Heat-bath dynamics of an Ising chain with a three-spin coupling

Each site of an infinite chain has a spin + or −. A configuration's weight has a factor 3/2 for each triple of consecutive spins whose product is + and 2 for each + spin. At rate 1 each site is redrawn given all the others. Bound the generator's gap Δ in equilibrium.

All bounds are rounded outwards (lower ones down, upper ones up), and net rates are rounded down. The percentage width comes from the printed bounds, as does the percentage after “at least”, which is rounded down.

Minus the generator is H = Σhᵢ, with projectors hᵢ = 1 − (conditional average over site i). In each context, with a dot for that site, the odds of +:− are
27:4 in ++·++ −−·−−
3:1 in ++·+− ++·−− +−·−− −+·++ −−·++ −−·−+
4:3 in ++·−+ +−·++ +−·−+ −+·+− −+·−− −−·+−
16:27 in +−·+− −+·−+

Path coupling gives Δ ≥ κ if a one-site difference between two copies always heals faster, by κ, than it spreads. It spreads to a neighbour at the difference of that neighbour's two flip rates. The worst contexts, one for each net rate:
context | healing rate | spreading rates at offsets −2,−1,1,2 | net
+++−·+−+− | 1 | 5/28, 65/217, 65/172, 5/28 | −0.0346
++−+·−+−+ | 1 | 15/124, 65/172, 65/172, 5/28 | −0.0554
++−−·−−++ | 1 | 5/28, 65/172, 65/172, 5/28 | −34/301
++−−·−−+− | 1 | 5/28, 65/172, 65/172, 60/301 | −23/172
+−++·++−+ | 1 | 60/301, 65/172, 65/172, 60/301 | −93/602
So it fails.

H² is H plus anticommutators, and only nearby ones can be negative. They obey {hᵢ,hⱼ} ≥ −c(hᵢ + hⱼ), with c the largest canonical correlation below 1 between the two sites, given the rest. The leading cases at each distance, one for each nonzero value:
context | joint weights | c²
++··++ | [[27,4], [4,3]] | 65²/(31·7·31·7) = 4225/47089
++··+− | [[108,36], [16,27]] | 2340²/(144·43·124·63) = 4225/37324
+−··−+ | [[16,27], [27,9]] | 585²/(43·36·43·36) = 4225/29584
++·+·++ | [[81,12], [12,4]] | 180²/(93·16·93·16) = 225/15376
++·+·+− | [[27,9], [4,3]] | 45²/(36·7·31·12) = 75/3472
++·+·−+ | [[108,81], [16,27]] | 1620²/(189·43·124·108) = 225/9331
++·−·++ | [[4,3], [3,1]] | 5²/(7·4·7·4) = 25/784
++·−·+− | [[16,27], [12,9]] | 180²/(43·21·28·36) = 75/2107
+−·+·−+ | [[64,48], [48,81]] | 2880²/(112·129·112·129) = 3600/90601
So c ≤ 65/172 and 60/301 at distances 1 and 2: H² ≥ (1 − 2Σc)H has coefficient −0.154 and fails.

The transfer matrix on ++, +−, −+, −− is [[6,2,0,0], [0,0,4,3], [4,3,0,0], [0,0,6,2]]/2. From 4x⁴ − 16x³ + 5x + 25 = 0 its top eigenvalue is 3.799, with left vector (1, 0.4210, 0.3997, 0.2256) and right (1, 0.7995, 0.8420, 0.9023). Unrounded, these give P(+++) = 0.421, P(++−) = 0.112, P(+−+) = 0.099, P(+−−) = 0.080, P(−++) = 0.112, P(−+−) = 0.067, P(−−+) = 0.080, P(−−−) = 0.029.

Upper bounds. A test function Σₓe^(ikx)uₓ gives Δ ≤ f/S, its Dirichlet form over its variance, per site. Below, [w] is 1 where the string w occurs and 0 elsewhere. For u = [++] at k = 0, f sums probability × rate × |change|² over one direction of each move that contributes: ++(−→+)++ 0.0389 × 27/31 × 4; ++(−→+)+− 0.0233 × 3/4 × 4; ++(−→+)−+ 0.0368 × 4/7 × 1; ++(−→+)−− 0.0131 × 3/4 × 1; −+(−→+)++ 0.0233 × 3/4 × 4; −+(−→+)+− 0.0140 × 4/7 × 4; −+(−→+)−+ 0.0221 × 16/43 × 1; −+(−→+)−− 0.00788 × 4/7 × 1; +−(−→+)++ 0.0368 × 4/7 × 1; +−(−→+)+− 0.0221 × 16/43 × 1; −−(−→+)++ 0.0131 × 3/4 × 1; −−(−→+)+− 0.00788 × 4/7 × 1. S is the Fourier sum of the covariances at all distances, and both come from unrounded values. The best few distinct bounds from each length of string, with k the best multiple of π/2 or π/3 for each u:
u | mean | covariance at distance 0, 1, … | k | S | f | Δ ≤
spin | 0.424 | 0.820, 0.103, 0.0518 | 0 | 1.22 | 0.732 | 0.600
[++] | 0.533 | 0.249, 0.137, 0.0483 | 0 | 0.678 | 0.394 | 0.582
[+−] | 0.179 | 0.147, −0.0322, 0.00511 | 0 | 0.0987 | 0.0957 | 0.970
[+++] | 0.421 | 0.244, 0.155, 0.0853 | 0 | 0.82140 | 0.51418 | 0.626
[+−−] | 0.0799 | 0.0735, −0.00639, −0.00639 | 0 | 0.0543 | 0.0691 | 1.28
[++++] | 0.332 | 0.222, 0.152, 0.0968, 0.0532 | 0 | 0.8859 | 0.6114 | 0.691
Optimizing u on 3, 4, 5, 7, 9 sites (4, 8, 16, 64, 256 parameters, 0.5 s) gives Δ ≤ 0.5573, 0.55662, 0.55651, 0.55649, 0.55649 at k = 0.

Lower bounds. Let εₘ be the least nonzero level of m consecutive terms with the worst fixed boundary. Terms more than 2 apart commute, so their products are ≥ 0, and ‖h‖ ≤ 1. Squaring the block and adding its translates, as Knabe did, then gives Δ ≥ (mεₘ − 2²)/(m − 2). Gosset and Mozgunov's weights j(m + 1 − j) on the terms give (225/196)(ε₈ − 8/15) at m = 8. A semidefinite program also finds a γ for which H² − γH splits into positive m-term pieces and positive distant products, so Δ ≥ γ.
m | largest matrix | εₘ ≥ | that boundary | Knabe | Gosset–Mozgunov | unknowns in the program | γ | seconds
3 | 8 | 0.6519 | ++…+− | none | none | 96 | 0.5506 | 0.08
4 | 16 | 0.6272 | −+…+− | none | none | 448 | 0.5538 | 0.1
5 | 32 | 0.6058 | −+…+− | none | none | 1920 | 0.55612 | 2
6 | 64 | 0.6004 | ++…++ | none | none | – | not run | 0.03
7 | 128 | 0.5922 | ++…++ | 0.0290 | none | – | not run | 0.1
8 | 256 | 0.5861 | ++…++ | 0.1148 | 0.0605 | – | not run | 0.4

So 0.55612 ≤ Δ ≤ 0.55649, a width of 0.066% of the upper bound. The level ε₈ exceeds Δ by at least 5.3%.